One electron on the bare nuclei of lactic acid

The 12 nuclei of C₃H₆O₃ are fixed by this idealized Z-matrix, in bohr and degrees:
C1
C2 C1 2.85
O3 C2 2.7 C1 108
C4 C2 2.9 C1 112 O3 120
O5 C4 2.3 C2 125 C1 −130
O6 C4 2.55 C2 114 C1 50
H7 C1 2.05 C2 111 O3 55
H8 C1 2.05 C2 112 O3 175
H9 C1 2.05 C2 111 O3 −65
H10 C2 2.05 C1 111 H7 −65
H11 O3 1.85 C2 107 C1 155
H12 O6 1.85 C4 104 C2 180
One nonrelativistic electron in ℝ³ has H = −½Δ − Σ Zᵢ/rᵢ in atomic units. We enclose the deepest levels of this ion, C₃H₆O₃⁴⁷⁺.

Bounds are rounded outwards (lower ones down, upper ones up). Percentages come from the printed numbers.

Near a nucleus Z, the other 11 attract by Φ + U₁ + U₂ + …, where the multipole Uₗ has the angular mean square (Mₗrˡ)²/(2l+1), so M₁ is the field. Its 1s level should be near e = −Z²/2 − Φ. Distances are shown rounded, but all sums use them unrounded.
C1: Φ = 6/2.85 + 8/4.49 + 6/4.77 + 8/6.70 + 8/5.44 + 3×1/2.05 + 1/4.06 + 1/6.01 + 1/7.13 ≈ 9.827, so e ≈ −27.827. The fields, 0.74 from C2, 0.40 from O3, 0.27 from O6, 0.26 from C4 and 7 more, combine to M₁ = 1.45; M₂ = 0.268 and M₃ = 0.196.
C2: Φ = 6/2.85 + 8/2.7 + 6/2.9 + 8/4.62 + 8/4.57 + 2×1/4.06 + 1/4.09 + 1/2.05 + 1/3.69 + 1/6.10 ≈ 12.277, so e ≈ −30.277. The fields, 1.1 from O3, 0.74 from C1, 0.71 from C4, 0.38 from O6 and 7 more, combine to M₁ = 0.992; M₂ = 0.292 and M₃ = 0.303.
O3: Φ = 6/4.49 + 6/2.7 + 6/4.56 + 8/5.16 + 8/6.84 + 1/4.91 + 1/6.31 + 1/5.06 + 1/3.90 + 1/1.85 + 1/8.04 ≈ 9.076, so e ≈ −41.076. The fields, 0.82 from C2, 0.30 from O5, 0.30 from C1, 0.29 from H11 and 7 more, combine to M₁ = 1.74; M₂ = 0.380 and M₃ = 0.162.
C4: Φ = 6/4.77 + 6/2.9 + 8/4.56 + 8/2.3 + 8/2.55 + 1/6.55 + 1/5.35 + 1/5.18 + 1/4.02 + 1/4.48 + 1/3.49 ≈ 12.989, so e ≈ −30.989. The fields, 1.5 from O5, 1.2 from O6, 0.71 from C2, 0.38 from O3 and 7 more, combine to M₁ = 0.246; M₂ = 0.810 and M₃ = 0.452.
O5: Φ = 6/6.70 + 6/4.62 + 8/5.16 + 6/2.3 + 8/4.22 + 1/8.36 + 1/7.55 + 1/6.72 + 1/5.74 + 1/4.27 + 1/4.19 ≈ 9.296, so e ≈ −41.296. The fields, 1.1 from C4, 0.45 from O6, 0.30 from O3, 0.28 from C2 and 7 more, combine to M₁ = 2.15; M₂ = 0.606 and M₃ = 0.222.
O6: Φ = 6/5.44 + 6/4.57 + 8/6.84 + 6/2.55 + 8/4.22 + 1/7.40 + 1/5.03 + 1/5.87 + 1/5.21 + 1/6.99 + 1/1.85 ≈ 9.212, so e ≈ −41.212. The fields, 0.92 from C4, 0.45 from O5, 0.29 from H12, 0.29 from C2 and 7 more, combine to M₁ = 1.81; M₂ = 0.466 and M₃ = 0.193.

Cutting space into disjoint balls and their exterior, with Neumann conditions, lowers every level. For a nucleus alone in a ball of radius d, the slopes of hydrogen's regular s and p solutions at Zd give floors, in units of Z²: O (d = 0.7) has its first two levels above −0.503×64 and −0.181×64; C (d = 0.8) has its first two levels above −0.509×36 and −0.193×36; H (d = 0.5) has no level under −3.056. In C4's ball the others attract by at most Σ Z/(distance − 0.8) ≈ 6/3.97 + 6/2.1 + 8/3.76 + 8/1.5 + 8/1.75 + 1/5.75 + 1/4.55 + 1/4.38 + 1/3.22 + 1/3.68 + 1/2.69, which rounds up to 18.0. The exterior's potential is harmonic, so it is lowest on some ball's surface. For each ball, here are that attraction, the floors under its first two levels, and the floor under the potential on its surface.
ball | others | first | second | surface
C1 | 12.8 | −31.2 | −19.8 | −20.3
C2 | 16.5 | −34.9 | −23.5 | −24.0
O3 | 11.2 | −43.4 | −22.8 | −22.7
C4 | 18.0 | −36.4 | −25.0 | −25.5
O5 | 11.6 | −43.8 | −23.2 | −23.1
O6 | 11.5 | −43.7 | −23.1 | −23.0
H11 (the worst H) | 14.7 | −17.8 | – | −16.7
So at most 6 levels lie under ρ = −25.5, set by C4's surface, and the ground energy is at least −43.8, against −1152 for the united atom.

With that count, Temple's lower bound lies about σ²/(−25.5 − e) under the energy of a trial function with variance σ². A plain 1s has σ² ≈ M₁²/Z² + 9M₂²/2Z⁴ + 45M₃²/Z⁶. The factor 1 + Σ Uₗ(1/(lZ²) + r/((l+1)Z)), over l ≤ L, cancels those multipoles and gains about 9M₁²/4Z⁴ + 15M₂²/2Z⁶ + 525M₃²/8Z⁸.
C1: σ² ≈ 1.45²/36 + 0.268²/288 + 0.196²/1037 ≈ 0.059, and with every remainder bounded it is at most 0.060, costing 0.060/2.33 = 0.026. Polarizing gains 0.0037 + 1.2×10⁻⁵ + 1.5×10⁻⁶, and leaves σ² ≤ 0.00066, 0.00019, 0.00014 for L = 1, 2, 3.
C2: σ² ≈ 0.992²/36 + 0.292²/288 + 0.303²/1037 ≈ 0.028, and with every remainder bounded it is at most 0.028, costing 0.028/4.78 = 0.0059. Polarizing gains 0.0017 + 1.4×10⁻⁵ + 3.6×10⁻⁶, and leaves σ² ≤ 0.00040, 0.00015, 3.6×10⁻⁵ for L = 1, 2, 3.
O3: σ² ≈ 1.74²/64 + 0.380²/910 + 0.162²/5825 ≈ 0.047, and with every remainder bounded it is at most 0.048, costing 0.048/15.6 = 0.0031. Polarizing gains 0.0017 + 4.1×10⁻⁶ + 1.0×10⁻⁷, and leaves σ² ≤ 0.00025, 2.8×10⁻⁵, 2.2×10⁻⁵ for L = 1, 2, 3.
C4: σ² ≈ 0.246²/36 + 0.810²/288 + 0.452²/1037 ≈ 0.0042, and with every remainder bounded it is at most 0.0044, costing 0.0044/5.49 = 0.00080. Polarizing gains 0.00011 + 0.00011 + 8.0×10⁻⁶, and leaves σ² ≤ 0.0027, 0.00027, 3.0×10⁻⁵ for L = 1, 2, 3.
O5: σ² ≈ 2.15²/64 + 0.606²/910 + 0.222²/5825 ≈ 0.073, and with every remainder bounded it is at most 0.073, costing 0.073/15.8 = 0.0046. Polarizing gains 0.0025 + 1.1×10⁻⁵ + 1.9×10⁻⁷, and leaves σ² ≤ 0.00065, 6.5×10⁻⁵, 5.2×10⁻⁵ for L = 1, 2, 3.
O6: σ² ≈ 1.81²/64 + 0.466²/910 + 0.193²/5825 ≈ 0.051, and with every remainder bounded it is at most 0.052, costing 0.052/15.7 = 0.0033. Polarizing gains 0.0018 + 6.2×10⁻⁶ + 1.5×10⁻⁷, and leaves σ² ≤ 0.00037, 3.6×10⁻⁵, 2.7×10⁻⁵ for L = 1, 2, 3.

Lehmann's method treats the 6 functions together: if (H−λ)(H−ρ) is negative on the span of m of them, m levels lie between λ and ρ. Terms between sites are bounded by Cauchy–Schwarz. This and Ritz's upper bounds take 0.7 s of interval arithmetic. The table has each level's enclosure without polarization, its widths before rounding as L grows, and the best enclosure.
level | near | L=0 | widths at L=1, 2, 3 | best | width/Φ
1 | O5 | [−41.3012, −41.2964] | 4×10⁻⁵, 4×10⁻⁶, 3×10⁻⁶ | [−41.299042, −41.299038] | 4×10⁻⁵%
2 | O6 | [−41.2150, −41.2116] | 2×10⁻⁵, 2×10⁻⁶, 1×10⁻⁶ | [−41.213448, −41.213446] | 2×10⁻⁵%
3 | O3 | [−41.0789, −41.0757] | 2×10⁻⁵, 2×10⁻⁶, 1×10⁻⁶ | [−41.077420, −41.077418] | 2×10⁻⁵%
4 | C4 | [−30.98931, −30.98850] | 0.0005, 5×10⁻⁵, 7×10⁻⁶ | [−30.988736, −30.988728] | 6×10⁻⁵%
5 | C2 | [−30.2826, −30.2767] | 8×10⁻⁵, 3×10⁻⁵, 7×10⁻⁶ | [−30.278432, −30.278424] | 7×10⁻⁵%
6 | C1 | [−27.853, −27.827] | 0.0003, 7×10⁻⁵, 5×10⁻⁵ | [−27.83108, −27.83102] | 0.0006%

The O levels spread over at least 0.221, from O5 up to O3. The C levels spread over at least 3.15, from C4 up to C1. To more digits C1's e is in [−27.8273401, −27.8273400], so level 6 lies between 0.00367 and 0.00374 below it. The balls' −43.8 was 6.1% too low.